A one-dimensional cluster A₃BC with contact forces

The real line holds three bosons A of mass 3, one particle B of mass 1 and one particle C of mass 5. H = Σpᵢ²/2mᵢ + Σgᵢⱼδ(xᵢ − xⱼ) over ten pairs (ħ = 1), where g(AA) = 2, g(AB) = −1, g(AC) = −4 and g(BC) = 1. Is A₃BC stable, and where is the bottom E of its spectrum?

Decimal bounds are rounded outwards (lower ones down, upper ones up). Percentages come from the printed bounds.

A pair of reduced mass μ has the cusp exp(−κ|x|), with κ = −μg: κ(AA) = −2 × 3/2 = −3, κ(AB) = 1 × 3/4 = 3/4, κ(AC) = 4 × 15/8 = 15/2 and κ(BC) = −1 × 5/6 = −5/6. So AB is bound at −½ × 3/4 × 1 = −3/8 and AC is bound at −½ × 15/2 × 4 = −15.

Hall–Post: the internal kinetic energy is the sum of the pairs' relative ones with weights (mᵢ + mⱼ)/15, and each weight divides that pair's energy. Dropping the AA and BC repulsion leaves E ≥ −3 × (3/8)/(4/15) − 3 × 15/(8/15) = −2835/32 ≥ −88.5938.

Barta: E is at least the least Hψ/ψ of any positive ψ. The product ψ of the ten cusps cancels every δ, and decays in each gap at the rate a = Σκ of the pairs spanning it. With vᵢ = −∂ᵢ ln ψ/mᵢ, the ten orderings up to reflection have
ordering | a | v | Hψ/ψ = −Σ½mv² | probability, rounded to sum to 1
AAABC | 9/4, 21/2, 99/4, 65/3 | −3/4, −11/4, −19/4, 37/12, 13/3 | −4691/48 | 0.0014
AAACB | 9/4, 21/2, 99/4, 17/12 | −3/4, −11/4, −19/4, 14/3, 17/12 | −4871/48 | 0.0218
AABAC | 9/4, 21/2, 107/12, 65/3 | −3/4, −11/4, 19/12, −17/4, 13/3 | −4199/48 | 0.0040
AABCA | 9/4, 21/2, 107/12, 9/4 | −3/4, −11/4, 19/12, 4/3, 3/4 | −899/48 | 0.0381
AACAB | 9/4, 21/2, 13/6, 17/12 | −3/4, −11/4, 5/3, 1/4, 17/12 | −971/48 | 0.2494
AACBA | 9/4, 21/2, 13/6, 9/4 | −3/4, −11/4, 5/3, −1/12, 3/4 | −959/48 | 0.1570
ABAAC | 9/4, 13/6, 107/12, 65/3 | −3/4, 1/12, −9/4, −17/4, 13/3 | −3959/48 | 0.0192
ABACA | 9/4, 13/6, 107/12, 9/4 | −3/4, 1/12, −9/4, 4/3, 3/4 | −659/48 | 0.1849
ACAAB | 9/4, 107/12, 13/6, 17/12 | −3/4, −4/3, 9/4, 1/4, 17/12 | −671/48 | 0.2937
BAAAC | 17/12, 13/6, 107/12, 65/3 | −17/12, −1/4, −9/4, −17/4, 13/3 | −3971/48 | 0.0305
The least value, in AAACB, proves E ≥ −4871/48 ≥ −101.4792. The probabilities go as 1/Πa, and averaging with their unrounded values gives E ≤ −22.3475.

The v need not be a gradient. Squaring ∂ᵢ + mᵢvᵢ proves E ≥ −max Σ½mv² whenever the separation speeds of two neighbours, before and after their exchange, add up to at least −2g: −4 for AA, 2 for AB, 8 for AC and −2 for BC. The optimum rounds to this, with v reversed and negated in mirror images.
ordering | v | Σ½mv²
AAABC | 0, −1.28, −3.28, 2.22, 2.3 | 34.2844
AAACB | 0, −1.22, −3.22, 2.56, 0.48 | 34.2844
AABAC | 0, −1.93, 0.78, −2.72, 2.63 | 34.2814
AABCA | −1.19, −3.19, 0.5, 0.59, 3.24 | 34.12995
AACAB | −1.31, −3.31, 0.68, 2.9, 1.7 | 34.2243
AACBA | −1.34, −3.34, 1.42, −0.67, 2.53 | 34.2936
ABAAC | −1.11, −0.07, −0.78, −2.78, 2.82 | 34.2368
ABACA | −2.24, −0.65, −2.34, 0.9, 3.3 | 34.31105
ACAAB | −3.16, −0.92, 3.09, 1.09, 1.5 | 34.3237
BAAAC | −0.72, 0.24, −1.16, −3.16, 2.6 | 34.2424
In AACAB, for instance, AA has 2 × (−2) = −4, AC has 3.99 + 4.01 = 8 with ACAAB, CA has 2.22 + 5.78 = 8 with AAACB and AB has −1.2 + 3.2 = 2 with AACBA. Hence E ≥ −34.3237.

For an upper bound, let the rate in a gap depend freely on the two groups that it separates: a = 5.3 for A–A₂BC, 1.6 for B–A₃C, 18.1 for C–A₃B, 12.6 for A₂–ABC, 5.5 for AB–A₂C, 11.4 for AC–A₂B and 20.3 for BC–A₃.
ordering | probability | v | Σ½mv² | contacts Σga
AAABC | 0.0066 | −53/30, −73/30, −77/30, 2.2, 3.62 | 58.63 | 10.6 + 25.2 − 20.3 + 18.1 = 33.6
AAACB | 0.0743 | −53/30, −73/30, −77/30, 3.74, 1.6 | 59.69 | 10.6 + 25.2 − 81.2 + 1.6 = −43.8
AABAC | 0.0117 | −53/30, −73/30, 1.2, −67/30, 3.62 | 54.53 | 10.6 − 12.6 − 11.4 − 72.4 = −85.8
AABCA | 0.0400 | −53/30, −73/30, 1.2, 1.22, 53/30 | 22.69 | 10.6 − 12.6 + 11.4 − 21.2 = −11.8
AACAB | 0.2743 | −53/30, −73/30, 1.42, 1.3, 1.6 | 22.42 | 10.6 − 50.4 − 22 − 1.6 = −63.4
AACBA | 0.0828 | −53/30, −73/30, 1.42, 0.2, 53/30 | 23.31 | 10.6 − 50.4 + 5.5 − 5.3 = −39.6
ABAAC | 0.0268 | −53/30, −0.2, −59/30, −67/30, 3.62 | 50.75 | −5.3 − 5.5 + 22.8 − 72.4 = −60.4
ABACA | 0.0915 | −53/30, −0.2, −59/30, 1.22, 53/30 | 18.91 | −5.3 − 5.5 − 45.6 − 21.2 = −77.6
ACAAB | 0.3032 | −53/30, −1.22, 59/30, 1.3, 1.6 | 18.02 | −21.2 − 45.6 + 11 − 1.6 = −57.4
BAAAC | 0.0888 | −1.6, −1.3, −59/30, −67/30, 3.62 | 49.86 | −1.6 + 11 + 22.8 − 72.4 = −40.2
The unrounded entries give E ≤ −27.4487, and sums of 3, 8 and 24 such functions, with identical particles told apart and then symmetrized, give −27.9360, −28.7993 and −29.2473 (2.2 s).

Against E ≤ −29.2473, relative gaps are 203% for Hall–Post, 247% for Barta and 17% for the unrounded v, whose bound is −34.2682 (20 ms). Dropping the AA repulsion lowers that to −49.545. Dropping the BC repulsion lowers that to −35.451.

The same bound on the fragments gives thresholds of at least −33.3622 for B + A₃C, at least −26.0481 for A + A₂BC, at least −26.0279 for AB + A₂C, at least −15.8188 for AC + A₂B, at least −15.0070 for A₂ + ABC, at least −1.1852 for C + A₃B and 0 for BC + A₃. The upper bound is not below the value for B + A₃C, so stability is left open.